Consistent marginals for a spin-½ chain with XXZ, YY and X terms

Each site n ∈ ℤ has a spin ½, with Pauli matrices Xₙ, Yₙ, Zₙ, and

H = Σₙ [−XₙXₙ₊₁Zₙ₊₂ + 0.5 YₙYₙ₊₁ − 2 Xₙ].

Bound the ground-state energy per site, e, by requiring a cluster's density matrix to look translation invariant.

Gaps and percentages come from the printed, rounded numbers, unless stated otherwise.

On sites 1, 2, 3, sharing each term equally among its copies gives

K = −X₁X₂Z₃ + (1/4) (Y₁Y₂ + Y₂Y₃) − (2/3) (X₁ + X₂ + X₃),

whose translates add up to H. The lowest of the 8 levels of K is −2.5968. So e ≥ −2.597 (bounds are verified and rounded outwards). Averaged over translations, the true state has the same reduced density matrix (marginal) on sites 1, 2 and on 2, 3, and minimizing ⟨K⟩ under that condition raises the bound to −2.229. To see what matters, each row below requires one more operator to have the same mean on all its copies in the cluster. Each was picked for its gain and simplicity, from up to 13 tried at that step.

operator | copies' means in the previous optimal density matrix | e ≥ | part of the full gain so far | lost if only this row is dropped (from unrounded values)
Zₙ | 0.03, −0.10, 0.79 | −2.257 | 92% | 46%
YₙYₙ₊₁ | −0.19, −0.02 | −2.242 | 96% | 5%
Xₙ | 0.873, 0.918, 0.873 | −2.230 | 99.7% | 3%

The multipliers of these conditions add terms that cancel between translates. Rounded, they give the certificate

K′ = −X₁X₂Z₃ + 0.5 Y₂Y₃ − 0.3 X₁ − 0.2 X₂ − 1.5 X₃ − 0.3 Z₂ + 0.3 Z₃.

The lowest of the 8 levels of K′ is −2.2442. So e ≥ −2.245. The last row's −2.230 uses the multipliers before rounding, and the full −2.229 uses all the conditions, in separate certificates.

On sites 1…4, equal shares give −2.374, and equal marginals on 1, 2, 3 and on 2, 3, 4 give −2.216.

operator | copies' means in the previous optimal density matrix | e ≥ | part of the full gain so far | lost if only this row is dropped (from unrounded values)
Zₙ | 0.02, −0.06, 0.52, 0.63 | −2.228 | 92% | 17%
ZₙXₙ₊₁ | 0.255, 0.306, 0.317 | −2.220 | 97% | 3%
XₙXₙ₊₁ | 0.861, 0.852, 0.863 | −2.218 | 99% | 1%

Rounded, the multipliers of these conditions give

K″ = −0.5 X₁X₂Z₃ − 0.5 X₂X₃Z₄ + 0.2 Y₁Y₂ + 0.1 Y₂Y₃ + 0.2 Y₃Y₄ − 0.5 X₁ − 0.5 X₂ − 0.5 X₃ − 0.5 X₄ + 0.1 Z₁ − 0.3 Z₂ − 0.2 Z₃ + 0.4 Z₄ − 0.2 Z₁X₂ − 0.1 Z₂X₃ + 0.3 Z₃X₄ + 0.2 X₁X₂ − 0.5 X₂X₃ + 0.3 X₃X₄.

The lowest of the 16 levels of K″ is −2.2210. So e ≥ −2.221. The last row's −2.218 uses the multipliers before rounding, and the full −2.216 uses all the conditions, in separate certificates.

Matrix-product states of bond dimension χ give e ≤ −2.1981 (χ = 2), −2.203074 (χ = 4) and −2.203083 (χ = 8 to 32). The best product state found has −2.182102, so the correlation energy is about 0.020981. The table's three lower bounds impose no condition, equal means for the terms of H, and equal marginals. The gap from the third to −2.203083 is given relative to the correlation energy.

cluster | states | no condition | terms of H | marginals | gap | time
1, 2, 3 | 8 | −2.597 | −2.400 | −2.229 | 124% | 0.02 s
1…4 | 16 | −2.374 | −2.234 | −2.216 | 62% | 0.02 s
1…5 | 32 | −2.309 | −2.223 | −2.20364 | 2.7% | 0.05 s
1…6 | 64 | −2.285 | −2.217 | −2.20345 | 1.7% | 0.2 s
1…7 | 128 | −2.269 | −2.2125 | −2.203116 | 0.16% | 4 s

Hence −2.203116 ≤ e ≤ −2.203083. The lower bound comes from the marginals on sites 1…7, by a separate certificate that is not printed. On sites 1…7, operators outside H close 99.6% of the gap left at −2.2125.

uncertified mean | optimum on 3 spins | on 7 | trial state
XₙXₙ₊₁Zₙ₊₂ | 0.342 | 0.302 | 0.302
YₙYₙ₊₁ | −0.150 | −0.077 | −0.077
Xₙ | 0.906 | 0.931 | 0.931
Zₙ | 0.340 | 0.329 | 0.328

The optimum has entropy 0.07 bits on sites 1, 2, 3 but 0.16 on 1, 2, a drop that no translation-invariant state can have. On 1…7 the drop is 0.054 bits.

With coefficient g on O = Xₙ, equal marginals within sites 1…6 and freshly optimized trial states with χ ≤ 16 give:

g | e ≥ | e ≤ | product state | gap | ⟨O⟩ at the optimum | in the trial state
−0.5 | −1.014 | −0.953 | −0.808 | 42% | 0.361 | 0.545
−1 | −1.3189 | −1.3107 | −1.2534 | 14% | 0.790 | 0.823
−2 | −2.20345 | −2.203083 | −2.182102 | 1.7% | 0.931 | 0.931
−3 | −3.151671 | −3.151630 | −3.139261 | 0.33% | 0.961 | 0.961
−4 | −4.120613 | −4.120605 | −4.111551 | 0.088% | 0.975 | 0.975